Stretching zero-point energy of NCS⁻

Consider the 2 bonds of NCS⁻, leaving out all other motion: 1 is C–N (1.172 Å, a = 2.21 Å⁻¹); 2 is C–S (1.662 Å, a = 1.9 Å⁻¹). With Δrᵢ a bond's extension and aᵢ its Morse parameter, let xᵢ = aᵢΔrᵢ ∈ ℝ, pᵢ = −i∂/∂xᵢ and yᵢ = 1 − exp(−xᵢ). Wilson's kinetic matrix and B3LYP/def2-TZVPPD force constants, rounded and without couplings under 0.4%, give symmetric matrices g and f. In cm⁻¹, H = p·gp + y·fy, with

p·gp = 12.74p₁² + 6.975p₂² − 11.8p₁p₂,
y·fy = 87050y₁² + 33230y₂² + 9385y₁y₂.

Bound its lowest eigenvalue E. All claims are about this model, not about experiment.

Bounds, including any figure marked "at least" or "at most", are rounded outwards (lower ones down, upper ones up); within lower bounds, ε and d·η/2 are rounded up, and the bonds' energies down, while the full N is shrunk slightly. The percentages below come from the printed numbers.

Uncoupled, each bond would be a Morse oscillator with energy √(gᵢᵢfᵢᵢ) − gᵢᵢ/4, in all 1049.914 + 479.691 = 1529.605. Since |2gᵢⱼpᵢpⱼ| ≤ ε(gᵢᵢpᵢ² + gⱼⱼpⱼ²) for ε = |gᵢⱼ|/√(gᵢᵢgⱼⱼ), and likewise for f, paying for the cross terms leaves the shares (0.374, 0.374) of the gᵢᵢ and (0.912, 0.912) of the fᵢᵢ. So E ≥ 613.84 + 280.51 = 894.35, and with one quantum in bond 2 the next level is at least 1451.48.

Completing a square with any vector field F(x) gives p·gp ≥ div F − F·g⁻¹F. Take F = N(y − η) for a matrix N with diagonal d, so that div F = Σdᵢ(1 − yᵢ), and put η = f⁻¹d/2. What remains is a quadratic form, and

E ≥ tr N − d·η/2 whenever f − Nᵀg⁻¹N ⪰ 0.

For N = diag(749.9, 254.4) that matrix has the pivots 14500, 7.05, and E ≥ 1004.3 − 1.97. The choice N = √(gf) makes the matrix vanish. Its trace is half the sum of the harmonic frequencies 734.5, 2145.3, which before their rounding is at least 1439.87. It has d = (1024.56, 415.31) and η = (0.00559, 0.00546), whose unrounded values give d·η/2 ≤ 4.00. A rounded version that passes the test exactly is N = [1024.55, −94.64; −333.96, 415.31], which gives 1435.86.

From above, take the product of exp(−bᵢ(1 − mᵢ)xᵢ + bᵢyᵢ), with b = (82.66, 69.02) and means ⟨y⟩ = m = (0.0057, 0.00644). Its energy is 762.70 (kinetic) + 762.73 (variances) + 4.55 (m·fm). Ritz's method multiplies it by polynomials in y. Each distance below is to the best opposite bound, 1436.064 or 1436.096, relative to the anharmonic correction 4.00.

method | bound | distance | time
N diagonal | ≥ 1002.33 | 10800% | 20 ms
N full (4 entries) | ≥ 1435.87 | 5.7% | 3 ms
degree 0 (1 function) | ≤ 1530.0 | 2350% | 10 ms
degree 2 (6 functions) | ≤ 1443.5 | 186% | 10 ms
degree 4 (15 functions) | ≤ 1436.81 | 19% | 10 ms
degree 6 (28 functions) | ≤ 1436.18 | 2.9% | 10 ms
degree 8 (45 functions) | ≤ 1436.104 | 1.0% | 10 ms
degree 12 (91 functions) | ≤ 1436.096 | 0.80% | 20 ms

Temple's inequality, with the variance 0.4820 at degree 12 and the next level's bound 1451.48, gives E ≥ 1436.064. That beats the full N. So 1436.064 ≤ E ≤ 1436.096 for NCS⁻, and the uncoupled value is too high by at least 93.

Relative to the diagonal, bonds 1 and 2 are coupled by −0.626 in g and 0.087 in f, and their y's have correlation −0.361 in the Ritz state. Ignoring it costs at most 440 from below (N diagonal) and at most 94 from above (a product).

Gaps and ratios use the printed bounds unless stated. Intermediate decimals and uncertified values are each rounded from full precision. The final lower bound is from Temple's inequality. The rounded N that is printed proves less.